A lower bound worked in full for ClSiN, (4e, 4o)

The model geometry is linear, with these bond lengths in Å: Si–N 1.57; Si–Cl 2.03. H is the Coulomb Hamiltonian of 4 electrons in the 4 natural orbitals of a ¹A₁ CASSCF/cc-pVDZ solution, with 17 inner orbitals (11 a₁, 3 b₁, 3 b₂) kept full.

Orbitals (C2v labels; main atomic weights):
1 (b₁), 2 (b₂): π(Si–N); N 2p 62%, Si 3p 36%
3 (b₁), 4 (b₂): π*(Si–N); Si 3p 57%, N 2p 38%

With E_pq = Σ_σ a†_pσ a_qσ, and leaving out the constant energy of the nuclei and inner orbitals, H = Σ h_pq E_pq + ½ Σ (pq|rs)(E_pq E_rs − δ_qr E_ps). The integrals below, rounded to whole millihartrees (mEh), define this finite model, whose lower bounds say nothing about the continuum. Those not related to them by permutation symmetry are zero.
h₁₁ = −1674, h₂₂ = −1674, h₃₃ = −1316, h₄₄ = −1316, h₁₃ = −316, h₂₄ = −316
(11|11) = 464, (22|22) = 464, (33|33) = 440, (44|44) = 440, (11|22) = 425, (11|33) = 438, (11|44) = 404, (22|33) = 404, (22|44) = 438, (33|44) = 403
(12|12) = 20, (13|13) = 141, (14|14) = 13, (23|23) = 13, (24|24) = 141, (34|34) = 18
(11|13) = 114, (11|24) = 102, (12|14) = 6, (12|23) = 6, (12|34) = 17, (13|22) = 102, (13|24) = 114, (13|33) = 96, (13|44) = 88, (14|23) = 13, (14|34) = 4, (22|24) = 114, (23|34) = 4, (24|33) = 88, (24|44) = 96

Enclose its lowest singlet energy E by a trial state and a certificate short enough to check.

Energy bounds are rounded outwards (lower ones down, upper ones up), and floors on eigenvalues and the certificate's constant are rounded down. Gaps come from the printed energies.

The determinant Φ with occupations |2200⟩ has E₀ = 2h₁₁ + 2h₂₂ + (11|11) + (22|22) + 4(11|22) − 2(12|12) = −4108. These orthogonal functions have its spin:
E₃₁E₄₂Φ, with squared norm 4 and coupling to Φ 4(13|24) − 2(14|23) = 430
E₃₁²Φ/2, with coupling to Φ (13|13) = 141, lies −2h₁₁ + 2h₃₃ − (11|11) + (33|33) − 4(11|22) + 4(22|33) + 2(12|12) − 2(23|23) = 622 above it
E₄₂²Φ/2, with coupling to Φ (24|24) = 141
E₃₁²E₄₂²Φ/4, with coupling to Φ 0
On Φ and these, H − E₀ has the lower triangle [0; 430, 3560; 141, 422, 622; 141, 422, 0, 622; 0, 430, 141, 141, 1300]. The coefficients 1, −0.08, −0.16, −0.16, 0.06 give E ≤ −4108 − 87.6656/1.0804 ≤ −4189.14. Full CI, which is numerically exact, gives E ≤ −4191.833, so the correlation energy E₀ − E is 83.833 mEh.

On 4 electrons, H is a sum over pairs of K = (h + h′)/3 + v, where h and h′ act on the pair's two electrons and v is their repulsion. A singlet has on average 3 singlet and 3 triplet pairs. Each costs at least K's lowest eigenvalue for its spin (the D condition). The normalized pair 11 has 2×(−1674)/3 + 464 = −652.0, and 12 has (−1674 − 1674)/3 + 425 ± 20. Here are K's blocks, as rounded lower triangles, each with a floor on its eigenvalues that was proved by exact elimination.
Singlet 11, 13, 22, 24, 33, 44: [−652.0; 12.3, −417.7; 20.0, 8.5, −652.0; 8.5, 30.0, 12.3, −417.7; 141.0, −13.2, 13.0, 5.7, −437.3; 13.0, 5.7, 141.0, −13.2, 18.0, −437.3] ≥ −731.9
Singlet 12, 14, 23, 34: [−671.0; 2.7, −579.7; 2.7, 131.0, −579.7; 127.0, −13.3, −13.3, −456.3] ≥ −730.5
Triplet 12, 14, 23, 34: [−711.0; −9.3, −605.7; 9.3, −97.0, −605.7; 101.0, −21.3, 21.3, −492.3] ≥ −750.6
Triplet 13, 24: [−699.7; 4.0, −699.7] ≥ −703.7
So E ≥ −3×731.9 − 3×750.6 = −4447.5, a gap of 305% of the correlation energy.

Holes give the Q condition. The full shell has the Fock elements F₁₁ = −1674 + 464 + 2×425 − 20 + 2×438 − 141 + 2×404 − 13 = 1150, F₂₂ = −1674 + 464 + 2×425 − 20 + 2×404 − 13 + 2×438 − 141 = 1150, F₃₃ = −1316 + 440 + 2×438 − 141 + 2×404 − 13 + 2×403 − 18 = 1442, F₄₄ = −1316 + 440 + 2×404 − 13 + 2×438 − 141 + 2×403 − 18 = 1442, F₁₃ = 264 and F₂₄ = 264, and the energy tr(h + F) = −796. Its 4 holes have −F for h and the same repulsion, and form 3 singlet and 3 triplet pairs.
Singlet 11, 13, 22, 24, 33, 44: [−302.7; 36.8, −285.0; 20.0, 8.5, −302.7; 8.5, 30.0, 36.8, −285.0; 141.0, 11.3, 13.0, 5.7, −521.3; 13.0, 5.7, 141.0, 11.3, 18.0, −521.3] ≥ −598.9
Singlet 12, 14, 23, 34: [−321.7; 20.0, −447.0; 20.0, 131.0, −447.0; 127.0, 4.0, 4.0, −540.3] ≥ −598.8
Triplet 12, 14, 23, 34: [−361.7; 8.0, −473.0; −8.0, −97.0, −473.0; 101.0, −4.0, 4.0, −576.3] ≥ −616.8
Triplet 13, 24: [−567.0; 4.0, −567.0] ≥ −571.0
So E ≥ −796 − 3×598.9 − 3×616.8 = −4443.1, a gap of 300%.

Subtracting squares first does better. Let γ_pq = ⟨E_pq⟩ and Γ_pq,rs = Σ_στ ⟨a†_pσ a†_qτ a_sτ a_rσ⟩ = Γ_qp,sr = Γ_rs,pq in a real state, so that ⟨H⟩ = Σ h_pq γ_pq + ½ Σ (pr|qs) Γ_pq,rs. ‖B‖² is ⟨B†B⟩ summed over any spin components, and P†_pq = a†_p↑a†_q↓ + a†_q↑a†_p↓ (one term if p = q).
s₁ = ‖E₁₃ + 0.74E₂₄ + 0.3E₃₁ + 0.3E₄₂‖² = 0.09γ₁₁ + 0.09γ₂₂ + γ₃₃ + 0.5476γ₄₄ + 1.09Γ₁₃,₃₁ + 0.6376Γ₂₄,₄₂ + 0.6Γ₁₁,₃₃ + 1.044Γ₁₂,₃₄ + 1.66Γ₁₄,₃₂ + 0.444Γ₂₂,₄₄
s₂ = ‖P†₂₂ + 0.99P†₁₁ + 0.24P†₃₃ + 0.24P†₄₄‖² = 2.0953 − 0.9801γ₁₁ − γ₂₂ − 0.0576γ₃₃ − 0.0576γ₄₄ + 0.49005Γ₁₁,₁₁ + 0.5Γ₂₂,₂₂ + 0.0288Γ₃₃,₃₃ + 0.0288Γ₄₄,₄₄ + 0.99Γ₁₁,₂₂ + 0.2376Γ₁₁,₃₃ + 0.2376Γ₁₁,₄₄ + 0.24Γ₂₂,₃₃ + 0.24Γ₂₂,₄₄ + 0.0576Γ₃₃,₄₄
s₃ = ‖E₂₄ + 0.18E₄₂ + 0.17E₃₁ − 0.17E₃₃‖² = 0.0289γ₁₁ + 0.0324γ₂₂ + 0.0289γ₃₃ + γ₄₄ − 0.0578γ₁₃ + 0.0289Γ₁₃,₃₁ + 1.0324Γ₂₄,₄₂ + 0.0289Γ₃₃,₃₃ + 0.34Γ₁₂,₃₄ − 0.0578Γ₁₃,₃₃ + 0.0612Γ₁₄,₃₂ + 0.36Γ₂₂,₄₄ − 0.4012Γ₂₃,₄₃
s₄ = ‖E₁₄ + 0.51E₃₄ + 0.36E₁₂‖² = 0.1296γ₂₂ + 1.2601γ₄₄ + 0.72γ₂₄ + 0.1296Γ₁₂,₂₁ + Γ₁₄,₄₁ + 0.2601Γ₃₄,₄₃ + 0.72Γ₁₂,₄₁ + 0.3672Γ₁₄,₂₃ + 1.02Γ₁₄,₄₃
s₅ = ‖P†₁₂ + 0.19P†₃₄ + 0.15P†₂₃‖² = 2.1172 − γ₁₁ − 1.0225γ₂₂ − 0.0586γ₃₃ − 0.0361γ₄₄ − 0.3γ₁₃ − 0.057γ₂₄ + Γ₁₂,₁₂ + Γ₁₂,₂₁ + 0.0225Γ₂₃,₂₃ + 0.0225Γ₂₃,₃₂ + 0.0361Γ₃₄,₃₄ + 0.0361Γ₃₄,₄₃ + 0.3Γ₁₂,₂₃ + 0.3Γ₁₂,₃₂ + 0.38Γ₁₂,₃₄ + 0.38Γ₁₂,₄₃ + 0.057Γ₂₃,₃₄ + 0.057Γ₂₃,₄₃
s₆ = ‖P†₁₁ + 0.23P†₁₃ + 0.18P†₃₃ + 0.07P†₂₄‖² = 1.148 − 1.0529γ₁₁ − 0.0049γ₂₂ − 0.0853γ₃₃ − 0.0049γ₄₄ − 0.5428γ₁₃ + 0.5Γ₁₁,₁₁ + 0.0529Γ₁₃,₁₃ + 0.0529Γ₁₃,₃₁ + 0.0049Γ₂₄,₂₄ + 0.0049Γ₂₄,₄₂ + 0.0162Γ₃₃,₃₃ + 0.46Γ₁₁,₁₃ + 0.14Γ₁₁,₂₄ + 0.18Γ₁₁,₃₃ + 0.0322Γ₁₃,₂₄ + 0.0828Γ₁₃,₃₃ + 0.0322Γ₁₃,₄₂ + 0.0252Γ₂₄,₃₃
s₇ = ‖P†₂₂ + 0.2P†₂₄ + 0.19P†₄₄‖² = 1.1161 − 1.04γ₂₂ − 0.0761γ₄₄ − 0.476γ₂₄ + 0.5Γ₂₂,₂₂ + 0.04Γ₂₄,₂₄ + 0.04Γ₂₄,₄₂ + 0.01805Γ₄₄,₄₄ + 0.4Γ₂₂,₂₄ + 0.19Γ₂₂,₄₄ + 0.076Γ₂₄,₄₄
s₈ = ‖E₂₃‖² = γ₃₃ + Γ₂₃,₃₂
s₉ = ‖E₁₂ + 0.91E₃₄ − 0.82E₁₄‖² = γ₂₂ + 1.5005γ₄₄ − 1.64γ₂₄ + Γ₁₂,₂₁ + 0.6724Γ₁₄,₄₁ + 0.8281Γ₃₄,₄₃ − 1.64Γ₁₂,₄₁ + 1.82Γ₁₄,₂₃ − 1.4924Γ₁₄,₄₃
s₁₀ = ‖P†₁₁ − 0.99P†₂₂ + 0.14P†₃₃ − 0.14P†₄₄‖² = 2.0193 − γ₁₁ − 0.9801γ₂₂ − 0.0196γ₃₃ − 0.0196γ₄₄ + 0.5Γ₁₁,₁₁ + 0.49005Γ₂₂,₂₂ + 0.0098Γ₃₃,₃₃ + 0.0098Γ₄₄,₄₄ − 0.99Γ₁₁,₂₂ + 0.14Γ₁₁,₃₃ − 0.14Γ₁₁,₄₄ − 0.1386Γ₂₂,₃₃ + 0.1386Γ₂₂,₄₄ − 0.0196Γ₃₃,₄₄

In ⟨H⟩ − 164s₁ − 28s₂ − 86s₃ − 36.7s₄ − 35s₅ − 72s₆ − 44.1s₇ − 46.1s₈ − 5.9s₉ − 11s₁₀, these coefficients change:
constant: −2.0953×28 − 2.1172×35 − 1.148×72 − 1.1161×44.1 − 2.0193×11 ≥ −286.86
γ₁₁: −1674 − 0.09×164 + 0.9801×28 − 0.0289×86 + 35 + 1.0529×72 + 11 ≈ −1541.99
γ₂₂: −1674 − 0.09×164 + 28 − 0.0324×86 − 0.1296×36.7 + 1.0225×35 + 0.0049×72 + 1.04×44.1 − 5.9 + 0.9801×11 ≈ −1581.42
γ₃₃: −1316 − 164 + 0.0576×28 − 0.0289×86 + 0.0586×35 + 0.0853×72 − 46.1 + 0.0196×11 ≈ −1518.56
γ₄₄: −1316 − 0.5476×164 + 0.0576×28 − 86 − 1.2601×36.7 + 0.0361×35 + 0.0049×72 + 0.0761×44.1 − 1.5005×5.9 + 0.0196×11 ≈ −1540.1
γ₁₃: −632 + 0.0578×86 + 0.3×35 + 0.5428×72 ≈ −577.45
γ₂₄: −632 − 0.72×36.7 + 0.057×35 + 0.476×44.1 + 1.64×5.9 ≈ −625.76
Γ₁₁,₁₁: 232 − 0.49005×28 − 0.5×72 − 0.5×11 ≈ 176.78
Γ₁₂,₁₂: 425 − 35 = 390
Γ₁₂,₂₁: 20 − 0.1296×36.7 − 35 − 5.9 ≈ −25.66
Γ₁₃,₁₃: 438 − 0.0529×72 ≈ 434.19
Γ₁₃,₃₁: 141 − 1.09×164 − 0.0289×86 − 0.0529×72 ≈ −44.05
Γ₁₄,₄₁: 13 − 36.7 − 0.6724×5.9 ≈ −27.67
Γ₂₂,₂₂: 232 − 0.5×28 − 0.5×44.1 − 0.49005×11 ≈ 190.56
Γ₂₃,₂₃: 404 − 0.0225×35 ≈ 403.21
Γ₂₃,₃₂: 13 − 0.0225×35 − 46.1 ≈ −33.89
Γ₂₄,₂₄: 438 − 0.0049×72 − 0.04×44.1 ≈ 435.88
Γ₂₄,₄₂: 141 − 0.6376×164 − 1.0324×86 − 0.0049×72 − 0.04×44.1 ≈ −54.47
Γ₃₃,₃₃: 220 − 0.0288×28 − 0.0289×86 − 0.0162×72 − 0.0098×11 ≈ 215.43
Γ₃₄,₃₄: 403 − 0.0361×35 ≈ 401.74
Γ₃₄,₄₃: 18 − 0.2601×36.7 − 0.0361×35 − 0.8281×5.9 ≈ 2.31
Γ₄₄,₄₄: 220 − 0.0288×28 − 0.01805×44.1 − 0.0098×11 ≈ 218.29
Γ₁₁,₁₃: 228 − 0.46×72 = 194.88
Γ₁₁,₂₂: 20 − 0.99×28 + 0.99×11 = 3.17
Γ₁₁,₂₄: 12 − 0.14×72 = 1.92
Γ₁₁,₃₃: 141 − 0.6×164 − 0.2376×28 − 0.18×72 − 0.14×11 ≈ 21.45
Γ₁₁,₄₄: 13 − 0.2376×28 + 0.14×11 ≈ 7.89
Γ₁₂,₂₃: 12 − 0.3×35 = 1.5
Γ₁₂,₃₂: 204 − 0.3×35 = 193.5
Γ₁₂,₃₄: 228 − 1.044×164 − 0.34×86 − 0.38×35 ≈ 14.24
Γ₁₂,₄₁: 12 − 0.72×36.7 + 1.64×5.9 ≈ −4.75
Γ₁₂,₄₃: 26 − 0.38×35 = 12.7
Γ₁₃,₂₄: 34 − 0.0322×72 ≈ 31.68
Γ₁₃,₃₃: 192 + 0.0578×86 − 0.0828×72 ≈ 191.01
Γ₁₃,₄₂: 26 − 0.0322×72 ≈ 23.68
Γ₁₄,₂₃: 34 − 0.3672×36.7 − 1.82×5.9 ≈ 9.79
Γ₁₄,₃₂: 228 − 1.66×164 − 0.0612×86 ≈ −49.5
Γ₁₄,₄₃: 8 − 1.02×36.7 + 1.4924×5.9 ≈ −20.63
Γ₂₂,₂₄: 228 − 0.4×44.1 = 210.36
Γ₂₂,₃₃: 13 − 0.24×28 + 0.1386×11 ≈ 7.8
Γ₂₂,₄₄: 141 − 0.444×164 − 0.24×28 − 0.36×86 − 0.19×44.1 − 0.1386×11 ≈ 20.6
Γ₂₃,₃₄: 8 − 0.057×35 ≈ 6.01
Γ₂₃,₄₃: 176 + 0.4012×86 − 0.057×35 ≈ 208.51
Γ₂₄,₃₃: 8 − 0.0252×72 ≈ 6.19
Γ₂₄,₄₄: 192 − 0.076×44.1 ≈ 188.65
Γ₃₃,₄₄: 18 − 0.0576×28 + 0.0196×11 ≈ 16.6
Sharing each, unrounded, among its equal moments gives new integrals, and a new K.
Singlet 11, 13, 22, 24, 33, 44: [−674.44; 1.70, −630.05; 3.17, 8.49, −673.16; 1.36, 27.68, 1.25, −659.09; 21.45, −1.04, 7.80, 4.37, −581.51; 7.89, 5.66, 20.60, −14.10, 16.60, −590.16] ≥ −679.61
Singlet 12, 14, 23, 34: [−676.79; −4.67, −651.03; 1.26, −19.86, −664.00; 13.47, −18.56, 2.96, −615.51] ≥ −679.67
Triplet 12, 14, 23, 34: [−625.48; 0.08, −595.70; 0.24, 29.64, −596.23; 0.77, 2.07, 3.04, −620.12] ≥ −625.71
Triplet 13, 24: [−541.94; 4.00, −550.15] ≥ −551.79
So E ≥ −286.86 − 3×679.67 − 3×625.71 = −4203.00, a gap of 13%, and with the short trial state −4203.00 ≤ E ≤ −4189.14.

What each square buys, with the weights optimized afresh each time:
square | E ≥ with those up to it | E ≥ with all but it
s₁ | −4267.0 | −4417
s₂ | −4253.3 | −4232.8
s₃ | −4242.5 | −4218.1
s₄ | −4238.6 | −4213.3
s₅ | −4236.0 | −4236.5
s₆ | −4218.5 | −4218.0
s₇ | −4206.2 | −4212.2
s₈ | −4204.8 | −4205.7
s₉ | −4203.8 | −4204.6
s₁₀ | −4202.0 | −4203.8

A semidefinite program over all squares of aa, a†a† and a†a (DQG) certifies −4195.30 (a gap of 4.1%, in 0.02 s). Adding T1 and T2′, the sums of two squares of cubic operators whose three-electron terms cancel, gives −4192.930 (a gap of 1.3%, in 0.04 s).